Solvable potentials from below for a quartic potential in three dimensions

(a) A particle in three dimensions has H = −∇² + V with V = r⁴/2 + r² + r/4 (ħ²/2m = 1). E₀ < E₁ < … are its levels among radial states. Bound the first levels from below, each by its own solvable potential, and enclose the spacing E₁ − E₀.
(b) As in (a), with V = 4r⁴ + r² + r/4.

Bounds are rounded outwards (lower ones down, upper ones up). Percentages and bounds on E₁ − E₀ come from the rounded numbers as printed.

(a) Here ∇²ψ = ψ″ + 2ψ′/r, with weight r².

By the min–max principle, V ≥ V₀ + C everywhere puts each level at least C above the matching level of V₀. The best V₀ can differ for each n.

Level n = 0. The harmonic potential V₀ = 9r²/4 has levels eₙ = (3/2)(4n + 3). Since
  V − V₀ + 21/40 = r⁴/2 − 5r²/4 + r/4 + 21/40 = (r − 13/12)²(r²/2 + 13r/12 + 37/96) + (1/8)(r − 161/216)² + 47/14580 ≥ 0
min–max gives E₀ ≥ 9/2 − 21/40 = 159/40.

Level n = 1. The harmonic potential V₀ = 25r²/9 has levels eₙ = (5/3)(4n + 3). Since
  V − V₀ + 32/25 = r⁴/2 − 16r²/9 + r/4 + 32/25 = r(r − 4/3)²(r/2 + 4/3) + (8/9)(r − 6/5)² + 7r/540 ≥ 0
min–max gives E₁ ≥ 35/3 − 32/25 = 779/75.

Level n = 2. The harmonic potential V₀ = 4r² has levels eₙ = 2(4n + 3). Since
  V − V₀ + 33/8 = r⁴/2 − 3r² + r/4 + 33/8 = (r − 7/4)²(r²/2 + 7r/4 + 261/352) + (75/88)(r − 59/40)² ≥ 0
min–max gives E₂ ≥ 22 − 33/8 = 143/8.

Upper bounds. The eigenvalues of H on any two-dimensional subspace, its Ritz values, lie above E₀ and E₁ in turn. Take φ = r² e^(−4r) and the orthogonal χ = (r − 7/8)φ. Matrix elements are taken as (g, Hh) = ∫(g′h′ + Vgh). Averaging over the normalized φ², ⟨rⁿ⁺¹⟩/⟨rⁿ⟩ = (n + 7)/8, so ⟨1/r²⟩ = 32/15, ⟨1/r⟩ = 4/3, ⟨r⟩ = 7/8, ⟨r²⟩ = 7/8, ⟨r³⟩ = 63/64, ⟨r⁴⟩ = 315/256, ⟨r⁵⟩ = 3465/2048 and ⟨r⁶⟩ = 10395/4096. Then
  (φ, Hφ) = ⟨r⁴/2 + r² + r/4 + 16 − 16/r + 4/r²⟩ = 315/512 + 7/8 + 7/32 + 16 − 64/3 + 128/15 = 12567/2560
  (φ, Hχ) = ⟨r⁵/2 − 7r⁴/16 + r³ − 5r²/8 + 505r/32 − 34 + 20/r − 7/(2r²)⟩ = 3465/4096 − 2205/4096 + 63/64 − 35/64 + 3535/256 − 34 + 80/3 − 112/15 = −1261/5120
  (χ, Hχ) = ⟨r⁶/2 − 7r⁵/8 + 177r⁴/128 − 3r³/2 + 1045r²/64 − 13263r/256 + 225/4 − 91/(4r) + 49/(16r²)⟩ = 10395/8192 − 24255/16384 + 55755/32768 − 189/128 + 7315/512 − 92841/2048 + 225/4 − 91/3 + 98/15 = 232333/163840
  ‖χ‖² = ⟨r² − 7r/4 + 49/64⟩ = 7/8 − 49/32 + 49/64 = 7/64
The Ritz values solve (E − 12567/2560)(E − 232333/17920) = 1590121/2867200, so E₀ ≤ 160151/17920 − √((36091/8960)² + 1590121/2867200) < 4.85 and E₁ ≤ 160151/17920 + √((36091/8960)² + 1590121/2867200) < 13.04.

So 3.97 ≤ E₀ ≤ 4.85 and 10.38 ≤ E₁ ≤ 13.04, which gives 5.53 ≤ E₁ − E₀ ≤ 9.07. Numerically (not certified) the levels are 4.277, 11.415 and 19.769, so the lower bounds 3.97, 10.38 and 17.87 miss by 4.3%, 14% and 27% of the first spacing.

(b) Level n = 0. The harmonic potential V₀ = 25r²/4 has levels eₙ = (5/2)(4n + 3). Since
  V − V₀ + 77/50 = 4r⁴ − 21r²/4 + r/4 + 77/50 = (r − 4/5)²(4r² + 32r/5 + 77/32) + 19r²/800 + r/250 ≥ 0
min–max gives E₀ ≥ 15/2 − 77/50 = 149/25.

Level n = 1. The harmonic potential V₀ = 9r² has levels eₙ = 3(4n + 3). Since
  V − V₀ + 4 = 4r⁴ − 8r² + r/4 + 4 = 4(r² − 1)² + r/4 ≥ 0
min–max gives E₁ ≥ 21 − 4 = 17.

Level n = 2. The harmonic potential V₀ = 49r²/4 has levels eₙ = (7/2)(4n + 3). Since
  V − V₀ + 8 = 4r⁴ − 45r²/4 + r/4 + 8 = r(r − 5/4)²(4r + 10) + (15/2)(r − 41/40)² + 77/640 ≥ 0
min–max gives E₂ ≥ 77/2 − 8 = 61/2.

Upper bounds. Take φ = r² e^(−5r) and the orthogonal χ = (r − 7/10)φ. Averaging over the normalized φ², ⟨rⁿ⁺¹⟩/⟨rⁿ⟩ = (n + 7)/10, so ⟨1/r²⟩ = 10/3, ⟨1/r⟩ = 5/3, ⟨r⟩ = 7/10, ⟨r²⟩ = 14/25, ⟨r³⟩ = 63/125, ⟨r⁴⟩ = 63/125, ⟨r⁵⟩ = 693/1250 and ⟨r⁶⟩ = 2079/3125. Then
  (φ, Hφ) = ⟨4r⁴ + r² + r/4 + 25 − 20/r + 4/r²⟩ = 252/125 + 14/25 + 7/40 + 25 − 100/3 + 40/3 = 7751/1000
  (φ, Hχ) = ⟨4r⁵ − 14r⁴/5 + r³ − 9r²/20 + 993r/40 − 85/2 + 20/r − 14/(5r²)⟩ = 1386/625 − 882/625 + 63/125 − 63/250 + 6951/400 − 85/2 + 100/3 − 28/3 = −641/10000
  (χ, Hχ) = ⟨4r⁶ − 28r⁵/5 + 74r⁴/25 − 23r³/20 + 1257r²/50 − 25951r/400 + 225/4 − 91/(5r) + 49/(25r²)⟩ = 8316/3125 − 9702/3125 + 4662/3125 − 1449/2500 + 8799/625 − 181657/4000 + 225/4 − 91/3 + 98/15 = 158287/100000
  ‖χ‖² = ⟨r² − 7r/5 + 49/100⟩ = 14/25 − 49/50 + 49/100 = 7/100
The Ritz values solve (E − 7751/1000)(E − 158287/7000) = 410881/7000000, so E₀ ≤ 13284/875 − √((10403/1400)² + 410881/7000000) < 7.8 and E₁ ≤ 13284/875 + √((10403/1400)² + 410881/7000000) < 22.7.

So 5.9 ≤ E₀ ≤ 7.8 and 17.0 ≤ E₁ ≤ 22.7, which gives 9.2 ≤ E₁ − E₀ ≤ 16.8. Numerically (not certified) the levels are 6.76, 19.67 and 35.28, so the lower bounds 5.9, 17.0 and 30.5 miss by 6.7%, 21% and 37% of the first spacing.